Handy–Bessis bounds for a superconducting island with Josephson energy −6 cos φ + 6 sin 3φ

A superconducting island has H = 4n² + V in units of its charging energy e²/2C, with V = −6 cos φ + 6 sin 3φ. The phase φ has period 2π, and n = −i d/dφ counts Cooper pairs, with no cut-off. V has a local minimum of −11.3 at φ ≈ −0.473; a local minimum of −6.34 at φ ≈ 1.46; a local minimum of −0.896 at φ ≈ −2.56; a local maximum of 0.896 at φ ≈ 0.585; a local maximum of 6.34 at φ ≈ −1.68; a local maximum of 11.3 at φ ≈ 2.67. Bound the lowest level, E₀.

Bounds, including derived ones, are rounded outwards (lower ones down, upper ones up). Widths come from the printed numbers.

The lowest state has no node, so cₜ = ∫ψ cos tφ dφ and sₜ = ∫ψ sin tφ dφ are the moments of a positive measure. For a test function h, (H − E)h = R with
  R = −4h″ + (−6 cos φ + 6 sin 3φ − E)h.
At E = E₀, ∫Rψ dφ = 0. Taking h = cos tφ and sin tφ gives
  −3cₜ₊₁ + [4t² − E]cₜ − 3cₜ₋₁ + 3sₜ₊₃ − 3sₜ₋₃ = 0
  −3cₜ₊₃ + 3cₜ₋₃ − 3sₜ₊₁ + [4t² − E]sₜ − 3sₜ₋₁ = 0
With c₀ = 1, in terms of E, c₁, s₁, c₂, s₂ and c₃,
  s₃ = (E + 6c₁)/6
  c₄ = (4s₁ − Es₁ + 3c₂ − 3s₂)/3
  s₄ = (3 − 4c₁ + Ec₁ + 3c₂ − 3s₂)/3
  c₅ = (−E − 6s₁ + 32s₂ − 2Es₂)/6
  s₅ = (3c₁ − 3s₁ − 16c₂ + Ec₂ + 3c₃)/3

Their Toeplitz matrix must be positive. Where that fails, some h has R > 0, which the integral above forbids at E₀. At E = −6,
  h = 1550 + 300 cos φ + cos 3φ − 300 sin 3φ
  h″ = −300 cos φ − 9 cos 3φ + 2700 sin 3φ
  R = 7500 − 6300 cos φ − 903 cos 2φ + 1800 sin 2φ + 42 cos 3φ − 3300 sin 3φ − 3 cos 4φ + 1800 sin 4φ + 900 cos 6φ + 3 sin 6φ
R is positive, with minimum 380 at φ ≈ −0.364. As h > 0 too, the local energy E + R/h exceeds E, and E₀ > −6 (Barta).
The table has the best bounds found as more moments are used, each with an exactly checked h. Diagonalization guides the search for E. The interval's width is relative to the first excitation energy, E₁ − E₀ ≈ 5.75.

moments up to | matrix size | E₀ | width | seconds
harmonic 4 | 5 | [−9.5, 3.3] | 2.2 | 0.02
harmonic 6 | 7 | [−5.2, 0.1] | 0.92 | 0.03
harmonic 8 | 9 | [−3.81, −3.09] | 0.13 | 0.03
harmonic 10 | 11 | [−3.473, −3.432] | 0.0071 | 0.05
harmonic 12 | 13 | [−3.4537, −3.4507] | 5.2×10⁻⁴ | 0.08
harmonic 14 | 15 | [−3.45226, −3.45213] | 2.3×10⁻⁵ | 0.1
harmonic 16 | 17 | [−3.4521976, −3.4521949] | 4.7×10⁻⁷ | 0.2
harmonic 20 | 21 | [−3.45219625, −3.45219624] | 1.7×10⁻⁹ | 0.3

Perturbation theory about the free island multiplies its lowest state by 1 + h₁ + h₂ + …, with
  h₁ = (9 cos φ − sin 3φ)/6
  h₂ = (162 cos 2φ − 180 sin 2φ − 45 sin 4φ − 2 cos 6φ)/576
Its energy term vanishes at orders 3 and 5. Its partial sums, of the terms as rounded, compare with the best bounds on E₀ as follows.

order | energy term | sum | (sum − nearer bound)/(E₁ − E₀)
0 and 1 | 0 | 0 | 0.60
2 | −5 | −5.00 | −0.27
4 | 4705/1152 ≈ 4.08 | −0.92 | 0.44
6 | ≈ −8.37 | −9.29 | −1.0

Let E* be the lowest level for V = −3 cos φ + 6 sin 3φ. With test functions h,
  R = −4h″ + (−3 cos φ + 6 sin 3φ − E)h
  −1.5cₜ₊₁ + [4t² − E]cₜ − 1.5cₜ₋₁ + 3sₜ₊₃ − 3sₜ₋₃ = 0
  −3cₜ₊₃ + 3cₜ₋₃ − 1.5sₜ₊₁ + [4t² − E]sₜ − 1.5sₜ₋₁ = 0
  s₃ = (E + 3c₁)/6
  c₄ = (8s₁ − 2Es₁ + 6c₂ − 3s₂)/6
  s₄ = (3 − 8c₁ + 2Ec₁ + 3c₂ − 6s₂)/6
At E = −3.5,
  h = 5500 + 1000 cos φ + cos 3φ − 1000 sin 3φ
  h″ = −1000 cos φ − 9 cos 3φ + 9000 sin 3φ
  R = 14750 − 9000 cos φ − 1501.5 cos 2φ + 4500 sin 2φ + 39.5 cos 3φ − 6500 sin 3φ − 1.5 cos 4φ + 4500 sin 4φ + 3000 cos 6φ + 3 sin 6φ
R is positive, with minimum 1400 at φ ≈ −0.441. Also h > 0, so E* > −3.5.
Moments up to harmonic 20 put E* in [−1.48822856, −1.48822855], and E* − E₀ in [1.96396768, 1.96396770].